Exactly solvable pieces for the spin-1/2 Heisenberg model on a modulated square-octagon lattice, J = (1, 1/4, 1, 1/3)

Spins 1/2 sit on an infinite square-octagon lattice with a periodic pattern of couplings. Its 2D cell has four sites (A1, A2, B, C), and C(−1,0) is C shifted by (−1,0) cells. Each cell's six bonds form four classes of equivalent bonds:
class 1, J₁ = 1: A1–B, A2–B (making three-site paths)
class 2, J₂ = 1/4: B–C(−1,0) (making dimers)
class 3, J₃ = 1: A1–C, A2–C (making three-site paths)
class 4, J₄ = 1/3: A1–A2(0,1) (making dimers)
At these couplings classes 1 and 3 are also equivalent to each other, but only symmetries that keep each class are used.
H = Σ J Sᵢ·Sⱼ counts each bond once, with ħ = 1. Bound the ground-state energy per site, e.

Decimal bounds are rounded outwards (lower ones down, upper ones up). Gaps and percentages come from the printed numbers.

Let cₖ be the mean of ⟨S·S⟩ over class k. The classes have 1/2, 1/4, 1/2 and 1/4 bonds per site, so e = (1/2)c₁ + (1/16)c₂ + (1/2)c₃ + (1/12)c₄. An operator inequality on a small piece, averaged over its symmetry copies, constrains c₁, c₂, c₃ and c₄ in any state. Minimizing e under such constraints gives a lower bound. A piece's sites are numbered as listed, and a sum of spins shares its letter with its quantum number.

Single bonds allow −3/4 ≤ c₁, c₂, c₃, c₄ ≤ 1/4, so e ≥ −55/64, with the optimum c = (−3/4, −3/4, −3/4, −3/4).

Stars.
(a) On the two-arm star {A1, B, C}, K = S₂+S₃ and T = S₁+K give S₁·K = (1/2)T(T+1) − (1/2)K(K+1) − 3/8, with minimum −1 at (K, T) = (1, 1/2) (next 0 at (0, 1/2), then 1/2 at (1, 3/2)). Its bonds 1–2 (class 1) and 1–3 (class 3) give c₁ + c₃ ≥ −1, which the last optimum's −3/2 violates.
(b) The two-arm star {C, A1, A2} has the levels of (a). Its two bonds of class 3 give 2c₃ ≥ −1, which the last optimum's −3/2 violates.
(c) On the three-arm star {A1, B, C, A2(0,1)}, K = S₂+S₃+S₄ and T = S₁+K give S₁·K = (1/2)T(T+1) − (1/2)K(K+1) − 3/8, with minimum −5/4 at (K, T) = (3/2, 1) (next −3/4 at (1/2, 0), then 1/4 at (1/2, 1)). Its bonds 1–2 (class 1), 1–3 (class 3) and 1–4 (class 4) give c₁ + c₃ + c₄ ≥ −5/4, which the last optimum's −9/4 violates.
(d) The three-arm star {B, A1, A2, C(−1,0)} has the levels of (c). Its bonds 1–2, 1–3 (class 1) and 1–4 (class 2) give 2c₁ + c₂ ≥ −5/4, which the last optimum's −9/4 violates.
By (a), (b), (c) and (d), e = (7/24)(c₁ + c₃) + (1/16)(2c₃) + (1/12)(c₁ + c₃ + c₄) + (1/16)(2c₁ + c₂) ≥ −7/24 − 1/16 − 5/48 − 5/64 = −103/192, now at c = (−1/2, −1/4, −1/2, −1/4).

Complete multipartite pieces.
(e) On the square {A1, A2, B, C} (opposite corners first), K = S₁+S₂, L = S₃+S₄ and T = K+L give K·L = (1/2)T(T+1) − (1/2)L(L+1) − (1/2)K(K+1), with minimum −2 at (K, L, T) = (1, 1, 0) (next −1 at (1, 1, 1)). Its bonds 1–3, 2–3 (class 1) and 1–4, 2–4 (class 3) give 2c₁ + 2c₃ ≥ −2, which the last optimum's −2 just meets.
They gain nothing, as c = (−1/2, −1/4, −1/2, −1/4) still satisfies the one inequality kept for these pieces.

Trial states give upper bounds.
Put B and C down and A1 and A2 up, reversing with each step along the first or second axis. Then 2 of 2, 1 of 1, 2 of 2 and 1 of 1 bonds are antiparallel, so c = (−1/4, −1/4, −1/4, −1/4) and e ≤ −55/192 < −0.2864.
Or isolate the square {A1, A2, B, C}, repeated in every cell. Rotation-averaged ground states make all other bonds vanish. On {A1, A2, B, C}, the levels are those of (e). So e ≤ (−2)/4 = −1/2 = −0.5.

Each row keeps the pieces above it, except in the last column. Gaps run from the exact fractions above to the −1/2 of the product of pieces, relative to its magnitude.
pieces added | inequalities kept for these pieces (the strongest for each left side) | e ≥ | gap | e ≥ from these and single bonds
single bonds | 8 | −0.8594 | 72% | −0.8594
stars | 10 | −0.5365 | 7.3% | −0.5365
complete multipartite pieces | 1 | −0.5365 | 7.3% | −0.6094
The last column also rests on:
  for complete multipartite pieces, e = (1/16)c₂ + (1/12)c₄ + (1/4)(2c₁ + 2c₃) ≥ −3/64 − 1/16 − 1/2 = −39/64
Of the inequalities kept in all rows together, six aren't printed above, as no bound in the table needs them.

So −0.5365 ≤ e ≤ −0.5000. With e ≤ −1/2, the inequalities above force c₁ ≤ −0.375; c₂ ≥ −0.500; −0.500 ≤ c₃ ≤ −0.237; −0.375 ≤ c₄ ≤ 0.188. Separable pairs have c₁ ≥ −1/4, so there are entangled bonds in class 1.

Varying J₄ alone also uses:
  c₂ + 2c₃ ≥ −5/4, from equal weights on the three-arm star {C, A1, A2, B(1,0)}
The bound is then a broken line:
J₄ | optimal c | e ≥
0 to 7/4 | (−1/2, −1/4, −1/2, −1/4) | −33/64 − (1/16)J₄
7/4 to 2 | (−1/4, −3/4, −1/4, −3/4) | −19/64 − (3/16)J₄